Free energy of the spin-½ anisotropic XY antiferromagnet in a field on the deltoidal trihexagonal lattice at T = 6

The infinite deltoidal trihexagonal lattice has sites A to F in each cell (x,y). The bonds are A–B, A–C, A–F(0,−1), B–D(−1,0), B–E, B–E(0,−1), C–D, C–E, C–E(1,−1), D–F, E–F, E–F(−1,0) and their translates, where a bare letter means cell 0. Each site has Pauli matrices X, Y, Z, and H is the sum of 2 XᵢXⱼ + YᵢYⱼ over bonds and −Zᵢ over sites. Bound f = −T ln tr e^(−H/T) per site.

Bounds are rounded outwards (lower ones down, upper ones up). Gaps and their scale Δ come from the printed numbers, and Δ is rounded up.

Cover the lattice with copies of a tile of N sites. The product of their Gibbs states gives Nf ≤ −T ln tr e^(−H_tile/T) + ⟨cut bonds⟩ (Gibbs–Bogoliubov). For a lower bound, put bonds related by H's symmetries in one class, and divide each coupling in the tile by the share of its class that the tiles keep. H is then the mean of that tiling's symmetric images, and as f is concave in H, Nf is at least the scaled tile's free energy.

The tile 1 = A, 2 = B, 3 = C, 4 = D, 5 = E, 6 = F has the trace e^(2.54) + e^(2.54) + e^(1.75) + e^(1.58) + e^(1.50) + … ≈ 112.42, and the cut bonds average zero, so f ≤ −4.7222. Scaling 1–2, 1–3, 3–4, 4–6 by 3/2 and 2–5, 3–5, 5–6 by 2 makes the trace e^(4.26) + e^(4.23) + e^(2.74) + e^(2.72) + e^(2.56) + … ≈ 290.34, so f ≥ −5.6711.

Now order the sites by y, then x, then letter. Give each a shield, a few earlier sites, and let h be its bonds to earlier sites plus its field. By strong subadditivity, f is at least the mean over sites of ⟨h⟩ − T[S(site and shield) − S(shield)]. Each term alone is at least −T ln λmax(R), where R is e^(−h/T) traced over the site.
A has the earlier neighbour F(0,−1), and R has eigenvalues 2.164, 2.176. Its shield then grows by E(1,−1), D(−1,0), E(0,−1).
B has the earlier neighbours A, D(−1,0), E(0,−1), and R has eigenvalues 2.164 (×2), 2.176 (×2), 2.323, 2.354, 3.232, 3.237. Its shield then grows by F(−1,0).
C has the earlier neighbours A, E(1,−1), and R has eigenvalues 2.028, 2.144, 2.496, 2.612. Its shield then grows by F(−1,0), B.
D has the earlier neighbour C, and R has eigenvalues 2.164, 2.176. Its shield then grows by E(1,−1), F(−1,0), B.
E has the earlier neighbours C, B, F(−1,0), and R has eigenvalues 2.164 (×2), 2.176 (×2), 2.323, 2.354, 3.232, 3.237. Its shield then grows by D.
F has the earlier neighbours E, D, and R has eigenvalues 2.028, 2.144, 2.496, 2.612. Its shield then grows by E(2,−1), E(1,−1).
So −ln(2.176 × 3.237 × 2.612 × 2.176 × 3.237 × 2.612) gives f ≥ −5.83. The Markov entropy decomposition instead minimizes that mean over density matrices that agree wherever their images under H's symmetries overlap, with shields grown to k sites. Its gap to the best tiling's f ≤ −4.7222 is given relative to Δ = 0.993, the most that the best lower bound lets f lie below −T ln 2.
k | unknown averages | f ≥ | gap/Δ | time
1 | 83 | −5.5473 | 83% | 0.4 s
2 | 83 | −5.3296 | 61% | 0.4 s
3 | 259 | −5.2480 | 53% | 0.8 s
4 | 1142 | −5.1509 | 43% | 5 s

These are some uncertified averages in the density matrices that attain those bounds.
average | k = 1 | k = 2 | k = 4
⟨XX⟩ on A, B | −0.552 | −0.456 | −0.416
⟨YY⟩ on A, B | −0.121 | −0.147 | −0.143
⟨XX⟩ on B, E | −0.560 | −0.525 | −0.463
⟨YY⟩ on B, E | −0.113 | −0.141 | −0.127
⟨Z⟩ on A | 0.123 | 0.132 | 0.135
⟨Z⟩ on B | 0.117 | 0.118 | 0.125
⟨Z⟩ on E | 0.092 | 0.107 | 0.106
⟨XX⟩ on A, E(1,−1) | 0.920 | 0.398 | 0.325
⟨XX⟩ on A, D(−1,0) | 0.907 | 0.809 | 0.224

With translations as the only lattice symmetry, k = 3 gives −5.3889. For comparison, the high-temperature series −T ln 2 − (11/2)T⁻¹ − (3/4)T⁻³ is no bound. It is set beside the bounds on f here.
T | k = 3 ≥ | tiles ≤ | series
24 | −16.886 | −16.777 | −16.865
12 | −8.831 | −8.601 | −8.777
6 | −5.248 | −4.722 | −5.079
3 | −4.253 | −3.148 | −3.941
3/2 | −4.203 | −2.728 | −4.929